A donor in a parabolic well and a perpendicular magnetic field

The confinement has ω_z = 2, and B = 0.2 lies along z. In effective atomic units and without spin, H = ½(p + A)² + 2z² − 1/r, with A = (−0.1y, 0.1x, 0). Enclose E, the lowest level with L_z = m = −2 and odd parity under z → −z, in the 3D continuum.

Bounds, including intermediate ones, are rounded outwards (lower ones down, upper ones up). Gaps and percentages come from the printed numbers.

In this sector H = H₀ − 1/r with H₀ = ½p² + 0.005ρ² + 2z² − 0.2, where ρ² = x² + y². Its transverse frequency is 0.1. Its spectrum in the sector starts at E₀ = 3·0.1 + 1.5·2 − 0.2 = 3.1.

Dropping the harmonic terms leaves the Coulomb level n = 4, so E ≥ −1/32 − 0.2. By the diamagnetic inequality in the half-space z > 0, 0.13(p + A)² − 1/r ≥ −0.125/0.26. The rest of H is at least 2.6546, so E ≥ 2.1738. The tangent 0.005ρ² ≥ 0.1833 − 1.68/ρ² turns |m| = 2 into 0.8 and n into 2.8, so dropping the well in z, E ≥ −0.0805. Giving 0.065p² to the attraction puts its level n = 4 at −0.03125/0.13. Then H₀ − 0.065p² starts at 3.3·√0.87 − 0.2 ≥ 2.8780. Together, E ≥ 2.6376. From above, the trial function r³ e^(−λr) with nℓ = 4f has ⟨H⟩ = 0.5λ² − 0.25λ − 0.2 + 15.075/λ², and λ = 2.4 gives E ≤ 4.6972.

To prove E ≥ ε, show that H − ε has no negative eigenvalue. For a share t of the kinetic energy, write H − ε = [t(p² + λ²)/2 − 1/r] + W. The bracket is diagonal in the Sturmians, which are Coulomb functions with the common exponent λ and ⟨1/r⟩ = 1. Its entries are tλn − 1, with n = radial nodes + ℓ + 1, so only the first few are negative. If W ≥ 0, then W ≥ WP(PWP)⁻¹PW for any projector P (Aronszajn), and with P on a few Sturmians that leaves a finite matrix. For one function φ, with w = ⟨s, Wφ⟩ on each Sturmian s, the determinant changes sign, so that one negative eigenvalue is lifted, if ⟨φ, Wφ⟩ + Σw²/(tλn − 1) < 0. Sturmians left out of a table have w = 0.

Take t = 0.085, λ = 2.5 and ε = 2.69. Then H₀ − 0.0425p² starts at 3.3·√0.915 − 0.2 ≥ 2.9566. That is at least ε + tλ²/2 = 2.955625, so W ≥ 0. For the single Sturmian φ with nℓ = 4f,
  Wφ = [9.15/r − 6.015 + 0.005ρ² + 2z²]φ.
The table has each operator's element between s and φ at λ = 1. By scaling, w is their sum with the weights −6.015/2.5 = −2.406, 0.005/2.5³ = 0.00032 and 2/2.5³ = 0.128, plus 9.15 for s = φ.
s (nℓ) | overlap | ρ² | z² | w | tλn − 1 | w²/(tλn − 1)
4f | 4 | 60 | 30 | 3.385 | −0.15 | −76.39
5f | −√2 | −45√2 | −45√2/2 | −0.6907 | 0.0625 | 7.633
6f | 0 | 30 | 15 | 1.930 | 0.275 | 13.55
6h | 0 | −12√5 | 12√5 | 3.426 | 0.275 | 42.68
7f | 0 | −√30 | −√30/2 | −0.3523 | 0.4875 | 0.2546
7h | 0 | 2√15 | −2√15 | −0.9890 | 0.4875 | 2.006
The last column and ⟨φ, Wφ⟩ = 3.385 add up to −6.9 < 0. That lifts the bracket's only negative entry, so E ≥ 2.69.

Now P takes all Sturmians with n ≤ N. The upper bound is Rayleigh–Ritz's in the same shells, with its own λ, and both are checked in interval arithmetic.
N | functions | λ | t | lower | upper | gap/binding | seconds, given λ
4 | 1 | 2.7 | 0.075 | 2.70 | 4.7 | 8.8 | 0.009
5 | 2 | 2.1 | 0.096 | 2.72 | 4.6 | 8.3 | 0.009
6 | 4 | 2.8 | 0.061 | 2.75 | 3.72 | 4.3 | 0.009
8 | 9 | 2.8 | 0.056 | 2.786 | 3.33 | 2.4 | 0.01
10 | 16 | 2.5 | 0.06 | 2.810 | 3.15 | 1.5 | 0.01
13 | 30 | 3 | 0.0422 | 2.837 | 3.04 | 0.89 | 0.02
17 | 56 | 3 | 0.04 | 2.853 | 2.934 | 0.36 | 0.02
23 | 110 | 4 | 0.024 | 2.8676 | 2.886 | 0.081 | 0.03
31 | 210 | 4 | 0.0236 | 2.87183 | 2.8736 | 0.0078 | 0.1
43 | 420 | 5 | 0.01607 | 2.872414 | 2.872454 | 1.8e-4 | 1
54 | 676 | 6 | 0.01157 | 2.8724328 | 2.8724406 | 3.4e-5 | 4
The binding energy obeys 0.2275594 ≤ E₀ − E ≤ 0.2275672, and relative gaps use its lower end. The earlier lower bounds fall short of the best upper one by 1360% (free atom), 307% (diamagnetic inequality), 1300% (tangent), 103% (shared kinetic energy) and 80% (one-function projection).

Keeping only the lowest angular momenta, at N = 31 and the same λ, with t searched afresh:
max ℓ | its weight in ψ at N = 54 (uncertified) | lower | upper
3 | 0.2319 | 2.66 | 4.5
5 | 0.2658 | 2.74 | 3.65
7 | 0.2060 | 2.783 | 3.31
9 | 0.1333 | 2.810 | 3.14
11 | 0.0777 | 2.833 | 3.04

The best Ritz function's moments (uncertified), with the first trial's in brackets, are ⟨1/r⟩ ≈ 0.253 (0.600), ⟨ρ²⟩ ≈ 20.7 (2.60) and ⟨z²⟩ ≈ 0.748 (1.30).

Other levels, bounded the same way:
sector | level | lower | upper | level − E ≥ | ≤
m = 0, even in z | 1 | 0.15828 | 0.15829 | −2.71417 | −2.71414
m = 0, odd in z | 1 | 2.48168 | 2.48169 | −0.39077 | −0.39074
m = −1, even in z | 1 | 0.74760 | 0.74761 | −2.12485 | −2.12482

Varying B:
B | E₀ | binding at least | at most
0.07 | 3.035 | 0.1496 | 0.1537
0.14 | 3.07 | 0.19685 | 0.19714
0.2 | 3.1 | 0.22755 | 0.22757
0.28 | 3.14 | 0.26148 | 0.26149